Entropy of a three-state model with anisotropic exclusions on the square lattice

Each site of the infinite square lattice is in one of the states a, b, c. Neighbours along x may not form the pair cc, and neighbours along y may not form the pair aa, in either order. All allowed configurations have weight 1. Bound κ = lim Z^(1/N), where Z sums these weights on a rectangle of N sites with free boundaries. The entropy per site is ln κ.

Bounds are rounded outwards (lower ones down, upper ones up), and the gaps between them come from the printed numbers.

Let λₙ and μₙ be the growth factors of Z per row on an open strip and on a cylinder, with rows of n sites along x. Building Z column by column instead uses a matrix S that is symmetric, because the weights are mirror symmetric. Rayleigh's principle for S, with half of a strip as trial vector, gives κ^(n−m) ≥ λₙ/λₘ for odd m < n, and tr Sⁿ gives κⁿ ≤ μₙ for even n (Calkin–Wilf).

Each growth factor is the top eigenvalue of a transfer matrix T. Rows equivalent under spatial symmetry form one class, as do those joined by a slash, which continue alike. Entry (i, j) sums the weights of all rows of class j that can follow one of class i. Rows that are forbidden, or that nothing can follow, are left out.

Strip of 1, on a, b, c: T = [0 1 1; 1 1 1; 1 1 1] has the characteristic factor x² − 2x − 2, so λ₁ = 1 + √3 ≈ 2.7321.
Strip of 2, on aa, ab/ac, bb/bc: T = [0 0 3; 0 2 3; 1 4 3] has the characteristic factor x³ − 5x² − 9x + 6, so λ₂ ≈ 6.2808. Closing it changes nothing, so μ₂ = λ₂.
Strip of 3, on aaa, aab/aac, aba/aca, abb/abc/acb, bab/bac/cac, bbb/bbc/bcb/cbc: T = [0 0 0 0 0 5; 0 0 0 3 0 5; 0 0 0 0 4 5; 0 2 0 3 4 5; 0 0 2 6 0 5; 1 4 2 6 4 5] maps (18, 26, 28, 39, 37, 55) to (275, 392, 423, 592, 565, 835), so 392/26 ≤ λ₃ ≤ 275/18. Numerically, λ₃ ≈ 15.185.
Cylinder of 3, on aaa, aab/aac, abb/abc, bbb/bbc: T = [0 0 0 4; 0 0 3 4; 0 2 6 4; 1 6 9 4] maps (4, 6, 9, 13) to (52, 79, 118, 173), so 52/4 ≤ μ₃ ≤ 173/13. Numerically, μ₃ ≈ 13.199.
Strip of 4, on aaaa, aaab/aaac, aaba/aaca, aabb/aabc/aacb, abab/abac/acab/acac, abba/abca, abbb/abbc/abcb/acbb/acbc, baab/baac/caac, babb/babc/bacb/bbac/bcac/cabc, bbbb/bbbc/bbcb/bcbc/cbbc: T = [0 0 0 0 0 0 0 0 0 8; 0 0 0 0 0 0 5 0 0 8; 0 0 0 0 0 0 0 0 6 8; 0 0 0 3 0 0 5 0 6 8; 0 0 0 0 4 0 5 0 6 8; 0 0 0 0 0 0 0 4 12 8; 0 2 0 3 4 0 5 4 12 8; 0 0 0 0 0 3 10 0 0 8; 0 0 2 3 4 3 10 0 6 8; 1 4 4 6 8 3 10 4 12 8] maps (11, 16, 17, 24, 24, 25, 35, 23, 34, 50) to (400, 575, 604, 851, 875, 900, 1275, 825, 1231, 1804), so 851/24 ≤ λ₄ ≤ 875/24. Numerically, λ₄ ≈ 36.152.
Cylinder of 4, on aaaa, aaab/aaac, aabb/aabc, abab/abac/acac, abbb/abbc/abcb/acbc, bbbb/bbbc/bcbc: T = [0 0 0 0 0 7; 0 0 0 0 5 7; 0 0 3 0 10 7; 0 0 0 4 10 7; 0 2 6 4 15 7; 1 8 12 8 20 7] maps (4, 6, 9, 9, 13, 19) to (133, 198, 290, 299, 430, 625), so 290/9 ≤ μ₄ ≤ 133/4. Numerically, μ₄ ≈ 32.924.

Each eigenvalue lies between a Rayleigh quotient and the largest ratio (Tv)ᵢ/vᵢ of a positive vector (Collatz–Wielandt), and what follows uses those enclosures unrounded, or the exact values. The table takes the best m, and gives the least gap so far in ln κ over the entropy, Δ ≈ 0.871 per site.
n | m | κ ≥ | κ ≤ | gap/Δ | time
2 | 1 | 2.2989 | 2.5062 | 9.9% | <0.01 s
3 | 1 | 2.3575 | – | 7.0% | <0.01 s
4 | 3 | 2.3808 | 2.3955 | 0.71% | <0.01 s
5 | 3 | 2.3863 | – | 0.44% | <0.01 s
6 | 5 | 2.3885 | 2.3898 | 0.062% | 0.01 s
7 | 5 | 2.38902 | – | 0.037% | <0.01 s
8 | 7 | 2.38922 | 2.38933 | 0.0053% | 0.09 s
9 | 7 | 2.389266 | – | 0.0031% | 0.06 s
10 | 9 | 2.3892842 | 2.3892935 | 0.00045% | 0.8 s
11 | 9 | 2.3892884 | – | 0.00025% | 0.6 s
12 | 11 | 2.38929009 | 2.38929092 | 4.0×10⁻⁵% | 9 s

Parity matters here: λ₃/λ₂ = 2.418 exceeds κ and μ₃^(1/3) = 2.363 is below κ. Strips and cylinders with rows along y give 2.38922 ≤ κ ≤ 2.38933 up to n = 8.

Altogether 0.87099628 ≤ ln κ ≤ 0.87099664. With activities exp(∓0.002) for state a, μ₁₂ gives κ ≤ 2.38813851 and κ ≤ 2.39044477. By convexity, with κ ≥ 2.38929009, its share ρ of the sites obeys 0.24104 ≤ ρ ≤ 0.24158.